Barta bounds for the 1sσ level of OLi¹⁰⁺ at R = 0.25

An electron in ℝ³ has H = −½Δ − 8/r_A − 3/r_B in atomic units, with A and B fixed 0.25 apart. With ξ = (r_A+r_B)/0.25 and η = (r_B−r_A)/0.25, 1sσ is f(ξ)g(η), where f has no node and g has no node. We enclose its energy E without any integral.

Bounds are rounded outwards (lower ones down, upper ones up). Gaps come from the printed bounds.

The atomic ψ = exp(−8r_A) has Hψ/ψ = −32 − 3/r_B, which has no floor. With both cusps, exp(−8r_A − 3r_B) has Hψ/ψ = −73/2 − 24cos θ, where AB subtends θ at the electron, so −121/2 ≤ E ≤ −25/2.

For E = −32p², 2r_Ar_B(H−E) acts on fg as the sum of
X = −(ξ²−1)∂² − 2ξ∂ + p²(ξ²−1) − 2.75ξ and Y = −(1−η²)∂² + 2η∂ + p²(1−η²) − 1.25η.
X's lowest eigenvalue α and Y's lowest β grow with p and cancel at 1sσ, so α + β ≥ 0 at some p proves E ≥ −32p². By Barta's inequality they lie within the ranges of Xf/f and Yg/g for positive trial functions.

From below, take p = 1.176, t = (ξ−1)/(ξ+1) in [0,1), and f = (ξ+1)^(0.17) e^(−1.176ξ)h(t). Then Xf/f has the term (2.352×1.17 − 2.75)ξ ≥ 0.00184, and the rest is −0.5698 − 0.0289t − [t(1−t)²h″ + (1 − 6.364t + 0.66t²)h′]/h. Put h = exp(∫v dt) with v = 0.005. That makes the rest
−0.5748 + 0.0029t − 0.0033t² − (3×10⁻⁵)t³,
whose turning and end values are −0.5748 at t = 0, −0.5742 at 0.44 and −0.5752 at 1. Adding the ξ term's 0.00184, α ≥ −0.574.
Put g = exp(∫v dη) with v = 0.715 + 0.287η − 0.09η². Then Yg/g = 1.3830 − 1.25η − 1.3830η² − (1−η²)(0.7982 + 0.2304η − 0.0463η² − 0.0517η³ + 0.0081η⁴) + 2η(0.715 + 0.287η − 0.09η²)
= 0.5848 − 0.0504η + 0.0356η² + 0.1021η³ − 0.0544η⁴ − 0.0517η⁵ + 0.0081η⁶,
whose turning and end values are 0.5740 at η = −1, 0.6044 at −0.50, 0.5748 at 0.36, 0.5824 at 0.80 and 0.5740 at 1. So β ≥ 0.574, α + β ≥ 0, and E ≥ −32(1.176)² ≥ −44.26. Here and below, coefficients are shown rounded, but each step and value uses the exact ones.

From above, take p = 1.172, and f = (ξ+1)^(0.173) e^(−1.172ξ)h(t). Then Xf/f has the term (2.344×1.173 − 2.75)ξ ≤ −0.000488, and the rest is −0.5785 − 0.0299t − [t(1−t)²h″ + (1 − 6.342t + 0.654t²)h′]/h. Put h = exp(∫v dt) with v = 0.005. That makes the rest
−0.5835 + 0.0018t − 0.0032t² − (3×10⁻⁵)t³,
whose turning and end values are −0.5835 at t = 0, −0.5833 at 0.27 and −0.5850 at 1. Adding the ξ term's −0.000488, α ≤ −0.583.
Put g = exp(∫v dη) with v = 0.725 + 0.27η − 0.085η². Then Yg/g = 1.3736 − 1.25η − 1.3736η² − (1−η²)(0.7956 + 0.2215η − 0.0504η² − 0.0459η³ + 0.0072η⁴) + 2η(0.725 + 0.27η − 0.085η²)
= 0.5780 − 0.0215η + 0.0124η² + 0.0974η³ − 0.0576η⁴ − 0.0459η⁵ + 0.0072η⁶,
whose turning and end values are 0.5100 at η = −1, 0.5826 at −0.29, 0.5746 at 0.26, 0.5821 at 0.76 and 0.5700 at 1. So β ≤ 0.583, α + β ≤ 0, and E ≤ −32(1.172)² ≤ −43.95.

At p = 1.176, α's floor −0.574 becomes −0.597 without the coefficient 0.005. At p = 1.176, β's floor 0.574 becomes −0.86 without the coefficient 0.715, 0.00 without the coefficient 0.287 and 0.39 without the coefficient −0.09. Without (ξ+1)^(0.17), Xf/f would fall like −0.398ξ and give no bound.

Tuning p and the polynomials in the two exponents, of the listed degrees in t and η, gives these bounds on E. It starts from a fit to the finite-difference results below. The slack is how far the floors lie under α and β at the true p.
degrees | lower | upper | gap/(−E) | slack under α, β | time
0, 0 | −116 | −28 | 200% | 0.02, 2 | 2 ms
0, 1 | −60.6 | −42.1 | 42% | 0.02, 0.6 | 20 ms
1, 2 | −45.5 | −43.4 | 4.8% | 0.0004, 0.07 | 60 ms
1, 3 | −44.22 | −43.98 | 0.54% | 0.0004, 0.007 | 50 ms
2, 4 | −44.093 | −44.064 | 0.066% | 9×10⁻⁶, 0.0006 | 50 ms
3, 6 | −44.0823 | −44.0803 | 0.0045% | <10⁻⁶, 5×10⁻⁵ | 60 ms
4, 8 | −44.08134 | −44.08122 | 0.00027% | <10⁻⁶, 3×10⁻⁶ | 0.1 s

Finite differences, uncertified, give E ≈ −44.0813 and α = −β ≈ −0.5789. At degree 3, the best Yg/g touches its floor at −1.00 (weight 0.07), 0.35 (weight 0.64) and 1.00 (weight 0.29), the weights being the Lagrange multipliers of the search for the highest floor. As a distribution these have ⟨η⟩ = 0.44 and ⟨η²⟩ = 0.44, against the true 0.44 and 0.43.